Young-diagram inequalities for an SU(4) strip with three sites and two octagons per cell

For each n ∈ ℤ, the sites aₙ, bₙ and cₙ have four states (colours), P swaps two sites, and

H = Σₙ [P(aₙ, bₙ) + P(bₙ, cₙ₊₁) + 4 [P(aₙ, cₙ) + P(cₙ, aₙ₊₂)]].

Bound the ground-state energy per cell, e, in exact rationals.

Bounds are rounded outwards (lower ones down, upper ones up), but values after ≈ are rounded to the nearest. The gap and percentages come from the printed bounds.

Averaged over n, let x = ⟨P(aₙ, bₙ) + P(bₙ, cₙ₊₁)⟩/2, y = ⟨P(aₙ, cₙ)⟩ and z = ⟨P(cₙ, aₙ₊₂)⟩, so that e = 2x + 4y + 4z. A block here is two groups of sites, with one coupling inside each and one between them. The sum P(A) of all swaps in a group equals Σ(column − row) over the boxes of its Young diagram, which has at most four rows and is written by row lengths. The swaps across are P(A; B) = P(A ∪ B) − P(A) − P(B), and α⊗β → γ gives the diagrams of A, B and A ∪ B. A block's lowest level, averaged over its images under the lattice's symmetries, is a linear inequality on the means, and a linear program combines these.

Single bonds give x ≥ −1, y ≥ −1 and z ≥ −1, so e ≥ −2 − 4 − 4 = −10. Such blocks of three, four, five or six gain nothing in x, y and z alone.

Bring in the uncoupled p = ⟨P(aₙ, aₙ₊₂) + P(cₙ, cₙ₊₂)⟩/2, which must cancel in the end:
- P(a₁, c₁, b₃, c₃; a₃) is least for [211]⊗[1] → [2111], at −5 + 2 = −3, so x + y + z + p ≥ −3.
- 2P(a₁, a₃; c₁) − P(a₁, a₃) is least for [11]⊗[1] → [111], at 2(−3 + 1) − (−1) = −3, tied with [2]⊗[1] → [21], so 2y + 2z − p ≥ −3.
Then e = (2/3)x + (4/3)(x + y + z + p) + (4/3)(2y + 2z − p) ≥ −2/3 − 4 − 4 = −26/3 ≈ −8.6667. An optimal point is x = −1, y = −2/3, z = −1, p = −1/3.

Bring in the uncoupled q = ⟨P(bₙ, cₙ) + P(bₙ, aₙ₊₁)⟩/2, which must cancel in the end:
- P(a₁, c₁, b₂, b₃, c₃; a₃) is least for [221]⊗[1] → [2211], at −5 + 2 = −3, tied with [311]⊗[1] → [3111], so x + y + z + p + q ≥ −3.
- 2P(b₁, c₁; a₁) − P(b₁, c₁) is least for [11]⊗[1] → [111], at 2(−3 + 1) − (−1) = −3, tied with [2]⊗[1] → [21], so 2x + 2y − q ≥ −3.
Then e = (1/2)(x + y + z + p) + (1/2)(x + y + z + p + q) + (1/2)(2x + 2y − q) + (2y + 2z − p) + z ≥ −3/2 − 3/2 − 3/2 − 3 − 1 = −17/2 = −8.5. An optimal point is x = −3/4, y = −3/4, z = −1, p = −1/2, q = 0.

All two-group blocks of up to six among nine consecutive sites (ordered a₁, b₁, c₁, a₂, …), with 17 unknowns, give e ≥ −42/5 = −8.4 from 5 inequalities, a separate certificate that is not printed. The uncoupled p and q were picked with hindsight, by trying subsets of the means in this program's certificate.

From above, take products of antisymmetrized blocks. A swap is −1 inside one, and between blocks its mean is the chance of equal colours. Periods of 1, 2, 3 and 4 cells were searched.
- Single sites, repeated every cell: give colour 1 to a₁, colour 2 to b₁ and colour 3 to c₁. Then x = 0, y = 0 and z = 0, so e ≤ 0.
- Pairs, repeated every four cells: antisymmetrize a₁c₁ in colours {1, 2}, a₂c₂ in colours {1, 3}, a₃c₃ in colours {3, 4} and a₄c₄ in colours {2, 4}; give colour 1 to b₃, colour 2 to b₂, colour 3 to b₄ and colour 4 to b₁. Then x = 0, y = −1 and z = 0, so e ≤ −4.
- Up to four sites, repeated every three cells: antisymmetrize c₁a₃b₃c₃ in a singlet and a₂b₂c₂a₄ in a singlet; give colour 1 to b₁. Then x = (4×1/4 − 2×1)/6 = −1/6, y = (1/4 − 2×1)/3 = −7/12 and z = (−2×1 + 1/4)/3 = −7/12, so e ≤ −5.

Numerically, weighted clusters of 8 sites certify e ≥ −9.122 (0.6 s for the best cluster tried), and a matrix-product state of bond dimension 32 certifies e ≤ −6.189 (16 s). The gap between the rational bounds −42/5 (from all two-group blocks) and −5 is 3.40, about 39% of the best upper bound's depth below the infinite-temperature energy of 2.5.

The matrix-product state has x = −0.147, y = −0.714, z = −0.760, p = −0.179 and q = 0.249 (uncertified).